Three charges: a lower bound from the local energy, built term by term

Particles 1 and 2 move with masses 1 and 4 and charges −1 and −1, around a fixed particle 3 of charge 4. The distances of 1 and 2 from 3 are a and b, and from each other u. Throughout, ∇² stands for Σ∇ᵢ²/mᵢ and ∇f·∇g for Σ∇ᵢf·∇ᵢg/mᵢ, summed over the moving particles. E is the ground-state energy. In units with ħ = 1, in which the Coulomb energy of unit charges at unit distance is 1,
  H = −∇²/2 + V, with V = −4/a − 4/b + 1/u.
A large variational calculation gives E ≈ −36.6662 (computed), and the continuum starts at −32. The task is to prove a lower bound without a basis set.

The configurations are |a − b| ≤ u ≤ a + b. The cosines of the triangle's angles at 1, 2 and 3 are c₁ = (a² + u² − b²)/(2au), c₂ = (b² + u² − a²)/(2bu) and c = (a² + b² − u²)/(2ab). The lowest state is unique and has no nodes, so it is a function of a, b and u. With Δ = ∇²,
  |∇a|² = 1, |∇b|² = 1/4, |∇u|² = 5/4, ∇a·∇b = 0, ∇a·∇u = c₁, ∇b·∇u = c₂/4, Δa = 2/a, Δb = 1/(2b), Δu = 5/(2u).

The local energy of φ = exp(−S) is
  W = Hφ/φ = V + ΔS/2 − |∇S|²/2.
For any state ψ of this form, integration by parts gives ⟨ψ|H − W|ψ⟩ = ∫|∇ψ − ψ∇φ/φ|²/2 ≥ 0, so E ≥ inf W (Barta's inequality). Here S must be finite inside the region. It may have cusps, but no kink across a surface, which would add a delta function to W. W is concave in the coefficients of S, so optimizing them is a convex problem with one constraint for each configuration, and only a few constraints are active. Adding a multiple of f to S changes W at the rate Δf/2 − ∇S·∇f. It can raise the best bound by at most its coefficient times the sum of these rates, weighted by the active constraints' Lagrange multipliers. Limits are for ε → 0⁺. Where W diverges, the constraint is that its leading coefficient is not negative, and the rates are those of that coefficient. The rates use the printed coefficients. Multipliers and optimized values are only computed. The multipliers add up to 1, apart from those where W diverges, and negligible ones are left out. “Proved” means that W ≥ the bound, with its denominators cleared, was verified rigorously for all configurations by Bernstein subdivision. Proved bounds are rounded down, and the gaps and their percentages come from the bounds and E as printed.

Start with S = αa + βb + γu, for which
  W = (α − 4)/a + (β − 16)/(4b) + (5γ + 4)/(4u) − α²/2 − β²/8 − 5γ²/8 − αγc₁ − βγc₂/4.
With γ = 0, β = 16 and α = 4, E ≥ −40 is proved, which leaves a gap of 3.3 to the computed E.
At the optimum, the active constraints are:
  (1) a = 1/ε + 0.2, b = 0.2, u = 1/ε (particle 1 far away, in line on the same side of 3): W → −α²/2 − αγ − β²/8 + βγ/4 − 5γ²/8 + 5β/4 − 20, multiplier 1
  (2) a = 0.2 + ε, b = ε, u = 0.2 (particle 2 at 3, in line on the same side of 3): εW → β/4 − 4, multiplier 11
  (3) a = ε, b = 0.2 + ε, u = 0.2 (particle 1 at 3, in line on the same side of 3): εW → α − 4, multiplier 4
Constraint (1) lies on a = 1/ε + ℓ, b = ℓ, u = 1/ε for some ℓ, where
  W → (β − 16)/(4ℓ) − (α + γ)²/2 − (β − γ)²/8.

Each new term comes from a scan of simple ones, with constants sized from the variational wave function. Every candidate in turn is added, with all the coefficients roughly optimized, and one is picked by how much of the gap it closes, with a penalty for a long Δf. The other candidates shown are sampled afterwards, favouring those that gain, but leaving out any that beat it or nearly tie. Pairs of the candidates shown are tried too, though some may be skipped. A pair is kept only if it looks clearly better than those tried that include the term picked and have no tiny coefficient. The search also tries dropping a term that it added earlier, or changing any constant in it. These tries are reported only when they are adopted.

Round 1. About 190 candidates are tried for a term δf, including these:
  f = (b − u)³/(0.5 + a)², Δf = 3(b − u)²/(2b(0.5 + a)²) − 15(b − u)²/(2u(0.5 + a)²) + 3(3 − c₂)(b − u)/(0.5 + a)² − 4(b − u)³/(a(0.5 + a)³) + 12c₁(b − u)²/(0.5 + a)³ + 6(b − u)³/(0.5 + a)⁴.
  f = (b − u)³/(2 + a)², Δf = 3(b − u)²/(2b(2 + a)²) − 15(b − u)²/(2u(2 + a)²) + 3(3 − c₂)(b − u)/(2 + a)² − 4(b − u)³/(a(2 + a)³) + 12c₁(b − u)²/(2 + a)³ + 6(b − u)³/(2 + a)⁴.
  f = a²/(2 + b + u)², Δf = 6/(2 + b + u)² − a²/(b(2 + b + u)³) − 5a²/(u(2 + b + u)³) − 8ac₁/(2 + b + u)³ + 3a²(3 + c₂)/(2 + b + u)⁴.
  f = ab/(a + b + u), Δf = a/(2b(a + b + u)) + 2b/(a(a + b + u)) − a(2 + c₂)/(2(a + b + u)²) − 5ab/(2u(a + b + u)²) − 2b(2 + c₁)/(a + b + u)² + ab(5 + 4c₁ + c₂)/(a + b + u)³.
With all the coefficients optimized again:
  f | rates at (1), (2), (3) | weighted sum | best δ | bound
  (b − u)³/(0.5 + a)² | −16, 0.061, 0 | −15 | no gain (meaning under about 1% of what is left to gain)
  (b − u)³/(2 + a)² | −16, 0.0062, 0 | −16 | no gain
  a²/(2 + b + u)² | 0, −0.0019, 0 | −0.021 | no gain
  ab/(a + b + u) | −1.4, 0.13, 0.5 | 2.0 | 1.3 | −38.2
Keep ab/(a + b + u), so that S = αa + βb + γu + δab/(a + b + u).
With δ = 1.3, γ = 0, β = 15.35 and α = 3.52, E ≥ −38.2 is proved, which leaves a gap of 1.5.
At the optimum, the active constraints are:
  (1) a = 2/ε, b = 1/ε, u = 1/ε (both far away, in line on the same side of 3): W → −α²/2 − αγ − β²/8 + βγ/4 − βδ/8 − 5γ²/8 + γδ/8 − δ²/32, multiplier 0.67
  (2) a = 1/ε², b = 1/ε, u = 1/ε² + 1/ε (both far away, in line on opposite sides of 3): W → −α²/2 − αγ − β²/8 − βγ/4 − βδ/8 − 5γ²/8 − γδ/8 − δ²/32, multiplier 0.33
  (3) a = 1/ε + ε, b = ε, u = 1/ε (particle 2 at 3, particle 1 far away, in line on the same side of 3): εW → β/4 + δ/8 − 4, multiplier 13
  (4) a = 0.96ε, b = ε, u = 1.96ε (both at 3, in line on opposite sides of 3): the coefficient of 1/ε in W, multiplier 3.4

Round 2. About 190 candidates are tried for a term ηf, including these:
  f = 1/(0.5 + a + b), Δf = −2/(a(0.5 + a + b)²) − 1/(2b(0.5 + a + b)²) + 5/(2(0.5 + a + b)³).
  f = ln(0.5 + b + u), Δf = 1/(2b(0.5 + b + u)) + 5/(2u(0.5 + b + u)) − (3 + c₂)/(2(0.5 + b + u)²).
  f = ab/(0.5 + a + b), Δf = a/(2b(0.5 + a + b)) + 2b/(a(0.5 + a + b)) − a/(0.5 + a + b)² − 4b/(0.5 + a + b)² + 5ab/(2(0.5 + a + b)³).
  f = 1/(3 + a + b + u), Δf = −2/(a(3 + a + b + u)²) − 1/(2b(3 + a + b + u)²) − 5/(2u(3 + a + b + u)²) + (5 + 4c₁ + c₂)/(3 + a + b + u)³.
With all the coefficients optimized again:
  f | rates at (1), (2), (3), (4) | weighted sum | best η | bound
  1/(0.5 + a + b) | 0, 0, 0, −5.2 | −18 | −0.11 | −37.35
  ln(0.5 + b + u) | 0, 0, 0, 1.8 | 6.1 | 0.11 | −37.78
  ab/(0.5 + a + b) | −2.2, −4, 0.25, 0 | 0.46 | no gain
  1/(3 + a + b + u) | 0, 0, 0, −0.21 | −0.71 | −1.6 | −37.53
Keep 1/(0.5 + a + b), so that S = αa + βb + γu + δab/(a + b + u) + η/(0.5 + a + b).
With η = −0.1, δ = 1.7, γ = −0.04, β = 15.15 and α = 3.26, E ≥ −37.38 is proved, which leaves a gap of 0.71.
At the optimum, the active constraints are:
  (1) a = 1.437, b = 0.107, u = 1.33 (in line on the same side of 3): multiplier 0.54
  (2) a = 0.155, b = 0.074, u = 0.229 (in line on opposite sides of 3): multiplier 0.46
  (3) a = 1/ε + ε, b = ε, u = 1/ε (particle 2 at 3, particle 1 far away, in line on the same side of 3): εW → β/4 + δ/8 − 4, multiplier 4.6

Round 3. About 190 candidates are tried for a term ζf, including these:
  f = b²/(0.03 + b), Δf = 3/(2(0.03 + b)) − 3b/(2(0.03 + b)²) + b²/(2(0.03 + b)³).
  f = b²/(0.1 + b), Δf = 3/(2(0.1 + b)) − 3b/(2(0.1 + b)²) + b²/(2(0.1 + b)³).
  f = (u − a)/(0.3 + a + u), Δf = −2/(a(0.3 + a + u)) + 5/(2u(0.3 + a + u)) − 2(u − a)/(a(0.3 + a + u)²) − 5(u − a)/(2u(0.3 + a + u)²) − 1/(2(0.3 + a + u)²) + (9 + 8c₁)(u − a)/(2(0.3 + a + u)³).
  f = bu/(0.5 + b + u), Δf = 5b/(2u(0.5 + b + u)) + u/(2b(0.5 + b + u)) + c₂/(2(0.5 + b + u)) − b(10 + c₂)/(2(0.5 + b + u)²) − u(2 + c₂)/(2(0.5 + b + u)²) + bu(3 + c₂)/(0.5 + b + u)³.
With all the coefficients optimized again:
  f | rates at (1), (2), (3) | weighted sum | best ζ | bound
  b²/(0.03 + b) | −1.5, −0.30, 0 | −0.95 | no gain
  b²/(0.1 + b) | −1.0, 0.11, 0 | −0.49 | no gain
  (u − a)/(0.3 + a + u) | 1.3, −6.9, 0 | −2.5 | −0.12 | −37.13
  bu/(0.5 + b + u) | −1.2, −0.24, 0.25 | 0.39 | 0.088 | −37.34
Keep (u − a)/(0.3 + a + u), so that S = αa + βb + γu + δab/(a + b + u) + η/(0.5 + a + b) + ζ(u − a)/(0.3 + a + u).
With ζ = −0.119, η = −0.07, δ = 1.71, γ = 0.027, β = 15.145 and α = 3.15, E ≥ −37.16 is proved, which leaves a gap of 0.49.
At the optimum, the active constraints are:
  (1) a = 0.618, b = 0.071, u = 0.547 (in line on the same side of 3): multiplier 0.5
  (2) a = 0.182, b = 0.049, u = 0.231 (in line on opposite sides of 3): multiplier 0.36
  (3) a = 1/ε², b = 1/ε, u = 1/ε² + 1/ε (both far away, in line on opposite sides of 3): W → −α²/2 − αγ − β²/8 − βγ/4 − βδ/8 − 5γ²/8 − γδ/8 − δ²/32, multiplier 0.12
  (4) a = 50, b = 0.013, u = 50.013 (in line on opposite sides of 3): multiplier 0.02
  (5) a = ε, b = 1/ε + ε, u = 1/ε (particle 1 at 3, particle 2 far away, in line on the same side of 3): εW → α + δ/2 − 4, multiplier 0.48
  (6) a = ε, b = ε + ε², u = ε² (both at 3, in line on the same side of 3): ε²W → 5γ/4 − 5δ/16 + 25ζ/6 + 1, multiplier 0.12

Round 4. About 180 candidates are tried for a term κf, including these:
  f = au/(a + u), Δf = (5a⁴ + 4a³u − 4ab²u + 4au³ + 4u⁴)/(2au(a + u)³).
  f = (u − a)²/(0.1 + b), Δf = −4(u − a)/(a(0.1 + b)) + 5(u − a)/(u(0.1 + b)) + (9 − 8c₁)/(2(0.1 + b)) − (u − a)²/(2b(0.1 + b)²) − c₂(u − a)/(0.1 + b)² + (u − a)²/(2(0.1 + b)³).
  f = (u − a)²/(0.3 + a + u), Δf = −4(u − a)/(a(0.3 + a + u)) + 5(u − a)/(u(0.3 + a + u)) + (9 − 8c₁)/(2(0.3 + a + u)) − 2(u − a)²/(a(0.3 + a + u)²) − 5(u − a)²/(2u(0.3 + a + u)²) − (u − a)/(0.3 + a + u)² + (9 + 8c₁)(u − a)²/(2(0.3 + a + u)³).
  f = ln(2 + b + u), Δf = 1/(2b(2 + b + u)) + 5/(2u(2 + b + u)) − (3 + c₂)/(2(2 + b + u)²).
  f = ln(0.3 + a + b + u), Δf = 2/(a(0.3 + a + b + u)) + 1/(2b(0.3 + a + b + u)) + 5/(2u(0.3 + a + b + u)) − (5 + 4c₁ + c₂)/(2(0.3 + a + b + u)²).
  f = u²/(2 + a + b)², Δf = 15/(2(2 + a + b)²) − 4u²/(a(2 + a + b)³) − u²/(b(2 + a + b)³) − 2u(4c₁ + c₂)/(2 + a + b)³ + 15u²/(2(2 + a + b)⁴).
With all the coefficients optimized again:
  f | rates at (1), (2), (3), (4), (5), (6) | weighted sum | best κ | bound
  au/(a + u) | 0.45, 0.15, −2.6, −2.6, 1, 1.3 | 0.55 | 0.31 | −37.03
  (u − a)²/(0.1 + b) | −3.3, −2.0, −4.0, 0.61, −2, 0 | −3.8 | −0.035 | −37.06
  (u − a)²/(0.3 + a + u) | −0.26, −0.22, 0, 0.0015, −3, 0 | −1.6 | −0.051 | −37.06
  ln(2 + b + u) | 0.92, −0.50, 0, 0.15, 0, 0.63 | 0.36 | 0.066 | −37.12
  ln(0.3 + a + b + u) | −0.21, −2.4, 0, 0.049, 0, 4.2 | −0.46 | −0.026 | −37.13
  u²/(2 + a + b)² | 0.64, −0.051, 0, −0.69, 0, 0 | 0.29 | 0.13 | −37.11
Keep au/(a + u), so that S = αa + βb + γu + δab/(a + b + u) + η/(0.5 + a + b) + ζ(u − a)/(0.3 + a + u) + κau/(a + u).
With κ = 0.3, ζ = −0.18, η = −0.08, δ = 1.52, γ = −0.005, β = 15.24 and α = 2.94, E ≥ −37.04 is proved, which leaves a gap of 0.37.
At the optimum, the active constraints are:
  (1) a = 0.37, b = 0.057, u = 0.313 (in line on the same side of 3): multiplier 0.37
  (2) a = 0.168, b = 0.062, u = 0.23 (in line on opposite sides of 3): multiplier 0.33
  (3) a = 1/ε², b = 1/ε, u = 1/ε² + 1/ε (both far away, in line on opposite sides of 3): multiplier 0.19
  (4) a = 0.35, b = 4.75, u = 4.4 (in line on the same side of 3): multiplier 0.11
  (5) a = 1/ε + ε, b = ε, u = 1/ε (particle 2 at 3, particle 1 far away, in line on the same side of 3): εW → β/4 + δ/8 − 4, multiplier 3.9
  (6) a = ε, b = 1/ε + ε, u = 1/ε (particle 1 at 3, particle 2 far away, in line on the same side of 3): εW → α + δ/2 + κ − 4, multiplier 0.017

Round 5. About 180 candidates are tried for a term νf, including these:
  f = ln(0.3 + u²), Δf = 15/(2(0.3 + u²)) − 5u²/(0.3 + u²)².
  f = a(b − u)/(0.2 + b + u).
  f = b²/(3 + a + b + u), Δf = 3/(2(3 + a + b + u)) − 2b²/(a(3 + a + b + u)²) − 5b²/(2u(3 + a + b + u)²) − b(3 + 2c₂)/(2(3 + a + b + u)²) + b²(5 + 4c₁ + c₂)/(3 + a + b + u)³.
  f = (b − u)²/(2 + a), Δf = (b − u)/(b(2 + a)) − 5(b − u)/(u(2 + a)) + (3 − c₂)/(2 + a) − 2(b − u)²/(a(2 + a)²) + 4c₁(b − u)/(2 + a)² + 2(b − u)²/(2 + a)³.
  f = bu/(a + b + u), Δf = −(a⁴ − 7a²b² + 2a²bu − 3a²u² − 10ab³ − 2au³ − 4b⁴ + 8b³u + 4b²u²)/(4abu(a + b + u)²).
  f = b/(0.3 + a + u), Δf = 1/(2b(0.3 + a + u)) − 2b/(a(0.3 + a + u)²) − 5b/(2u(0.3 + a + u)²) − c₂/(2(0.3 + a + u)²) + b(9 + 8c₁)/(2(0.3 + a + u)³).
With all the coefficients optimized again:
  f | rates at (1), (2), (3), (4), (5), (6) | weighted sum | best ν | bound
  ln(0.3 + u²) | 9.3, 0.12, 0, 0.17, 0, 0 | 3.5 | 0.057 | −36.97
  a(b − u)/(0.2 + b + u) | −1.6, −1.5, −5.0, −0.084, 0.5, 0 | −0.096 | no gain
  b²/(3 + a + b + u) | 0.076, 0.072, 0, −2.2, 0, −0.25 | −0.19 | −0.15 | −37.02
  (b − u)²/(2 + a) | 1.7, 0.077, −3.1, −0.94, −0.5, 0 | −2.0 | −0.0090 | −37.02
  bu/(a + b + u) | −0.00709, −0.242, −2.01, −0.460, 0.125, −0.25 | −0.032 | no gain
  b/(0.3 + a + u) | 0.59, 0.35, 0, −0.62, 0, 0 | 0.27 | no gain
Keep ln(0.3 + u²), so that S = αa + βb + γu + δab/(a + b + u) + η/(0.5 + a + b) + ζ(u − a)/(0.3 + a + u) + κau/(a + u) + ν ln(0.3 + u²).
With ν = 0.06, κ = 0.24, ζ = −0.15, η = −0.09, δ = 1.59, γ = −0.114, β = 15.21 and α = 2.97, E ≥ −36.99 is proved, which leaves a gap of 0.32.

So far, S = 2.97a + 15.21b − 0.114u + 1.59ab/(a + b + u) − 0.09/(0.5 + a + b) − 0.15(u − a)/(0.3 + a + u) + 0.24au/(a + u) + 0.06 ln(0.3 + u²)
gives E ≥ −36.99. The gap is 9.7% of the first one, and 6.9% of the binding energy. Optimized, all the terms give −36.97, and leaving out one that was added earlier would give:
  without ab/(a + b + u): −40.0
  without 1/(0.5 + a + b): −37.85
  without (u − a)/(0.3 + a + u): −37.18
  without au/(a + u): −37.11

The search went further. Those steps are left out, as each gained little or was not proved, but they did lead to a better bound. The best one proved is E ≥ −36.95, which leaves a gap of 0.28, and comes from
  S = 2.98a + 15.195b − 0.034u + 1.61ab/(a + b + u) − 0.07/(0.5 + a + b) − 0.174(u − a)/(0.3 + a + u) + 0.23au/(a + u) + 0.03 ln(0.3 + u²) + 0.009 ln(0.03 + b²).